Five spin-polarized electrons on Haldane's sphere at 2l = 11 with softened Coulomb repulsion in graphene's n = 1 level

N = 5 spin-polarized electrons share the 12 orbitals of one Landau level on a sphere, a finite shell with l = 11/2. That is one flux quantum below the value 2l = 3 N − 3 of Laughlin's ν = 1/3 state. With n_m the number of pairs of angular momentum 2l − m (m odd), and Haldane's pseudopotentials V_m as coefficients,
H = 0.4389 n₁ + 0.3348 n₃ + 0.283 n₅ + 0.2564 n₇ + 0.2428 n₉ + 0.2376 n₁₁.
These are the rounded values for 1/√(r² + 1) (in units of e²/εℓ) in graphene's n = 1 level (equal parts of n = 0 and n = 1), with r the chord in magnetic lengths ℓ and radius √5. There is no neutralizing background. Bound the ground-state energy E.

Bounds are rounded outwards (lower ones down, upper ones up), and the certificate's constant down. Gaps come from the printed numbers.

The 6 numbers n_m ≥ 0 sum to 10. Spread evenly over the pair states they give 3.3859, the mean energy of all 792 states. The occupations 100000111100 of the L_z orbitals give E ≤ 3.2005. An unrestricted determinant (70 ms) gives E ≤ 3.1723. The best vector in 49 occupation states (10 ms) gives E ≤ 3.1107. Gaps to the best upper bound are given as shares of the 0.2752 gained below that mean.

Minimizing ⟨H⟩ over mean n_m, under conditions that every state obeys, bounds E from below. The rank-k density multipole has the square G_k = 5 + 2 Σ R_k(m) n_m ≥ 0, where the 6j symbol in R_k(m) = 12(−1)^m{11/2 11/2 11−m; 11/2 11/2 k} makes it a polynomial in x = (11 − m)(12 − m)/71.5 − 1: R₁ = x, R₂ = (429 x² + 6 x − 143)/280.
With G₁ alone, the minimum 3.0307 has n₃ = 3.875 and n₅ = 6.125, where R₁ ≈ 0.007, −0.413 and G₁ = 0. Dually, with rounded multipliers, every V_m ≥ 0.3339 + 0.1235 R₁, and Σ R_k n_m ≥ −2.5, so E ≥ 10·0.3339 − 2.5·0.1235 ≥ 3.0302.
With G₁ and G₂ alone, the minimum 3.0625 has n₃ ≈ 5.52, n₅ ≈ 3.31 and n₁₁ = 95/81, where R₂ ≈ −0.510, −0.259, 1.000 and G₁ = G₂ = 0. Dually, again with rounded multipliers, every V_m ≥ 0.3490 + 0.1414 R₁ + 0.0299 R₂, so E ≥ 10·0.3490 − 2.5·0.1713 ≥ 3.0617.
With G₁, …, G₁₀ alone, the minimum 3.0627 has n₃ ≈ 5.55, n₅ ≈ 3.21, n₉ ≈ 0.319 and n₁₁ ≈ 0.922, where R₉ ≈ −0.083, −0.388, 0.403, −1.000 and G₁ = G₂ = G₉ = 0.
Each row gives the bound, and the multipole that its minimum violates most, both from unrounded n_m.
conditions | E ≥ | gap | worst multipole | time
G_k, k ≤ 1 | 3.0307 | 29% | G₂ = −2.1 | <1 ms
G_k, k ≤ 2 | 3.0625 | 18% | G₉ = −0.83 | <1 ms
G_k, k ≤ 3 | 3.0625 | 18% | G₉ = −0.83 | <1 ms
G_k, k ≤ 4 | 3.0625 | 18% | G₉ = −0.83 | <1 ms
G_k, k ≤ 5 | 3.0625 | 18% | G₉ = −0.83 | <1 ms
G_k, k ≤ 6 | 3.0625 | 18% | G₉ = −0.83 | <1 ms
G_k, k ≤ 8 | 3.0625 | 18% | G₉ = −0.77 | <1 ms
G_k, k ≤ 10 | 3.0627 | 17% | all ≥ 0 | 1 ms
Onsager's choice, subtracting the potential's own multipole expansion, gives 3.0414 (gap 25%).

A rounded certificate for the full linear program subtracts
0.071 G₁ + 0.015 G₂
from H, leaving the constant −0.430000 and pair energies ≥ 0.349121. So E ≥ 10·0.349121 − 0.430000 ≥ 3.0612. The best trial state's excess of 0.0495 over that sits, by unrounded values, in G₂ (37%), G₁ (35%), n₁ (21%) and n₇ (4%), with the other 3% in smaller terms. The unrounded certificate, which isn't printed, proves the stronger 3.0627.

For cubic O, O†O + OO† has no three-body part, so it constrains the n_m too. Its positivity for O = a†a†a† (T1: 12 blocks up to 2×2, 20 ms) gives 3.0656 (gap 16%). Adding O = a†a†a (T2: 16 blocks up to 6×6, 50 ms) gives 3.0803 (gap 11%). In all, 3.0803 ≤ E ≤ 3.1107, with the lower bound from the run with T2, whose own certificate isn't printed.

The mean n_m at each optimum, and the structure factor from all the unrounded n_m (uncertified):
m | x | spread evenly | linear program | + T1, T2 | best trial
1 | 0.54 | 3.18 | 0 | 0.36 | 0.69
3 | 0.01 | 2.58 | 5.55 | 5.13 | 4.80
5 | −0.41 | 1.97 | 3.21 | 2.44 | 2.21
7 | −0.72 | 1.36 | 0 | 1.03 | 1.24
9 | −0.92 | 0.76 | 0.32 | 0.83 | 0.86
11 | −1.00 | 0.15 | 0.92 | 0.22 | 0.19
G_k/5 for k = 1, …, 11, linear program: 0, 0, 1.04, 2.17, 0.57, 1.04, 0.13, 0.42, 0, 1.11, 0.52.
+ T1, T2: 0.00, 0.14, 1.09, 1.66, 1.04, 0.62, 0.37, 0.32, 0.47, 0.68, 0.61.
Best trial: 0.05, 0.24, 1.02, 1.50, 1.05, 0.59, 0.38, 0.39, 0.53, 0.65, 0.60.

Adding ⟨H⟩ ≤ 3.1107 and extremizing each quantity proves that every ground state has 0.22 ≤ ⟨n₁⟩ ≤ 1.41, 2.31 ≤ ⟨n₃⟩ ≤ 6.07, 3.18 ≤ ⟨G₄⟩ ≤ 11.44 and G₁ ≤ 0.396. As L(L + 1) = 35.75 G₁, its angular momentum is L ≤ 5/2, out of a possible 35/2.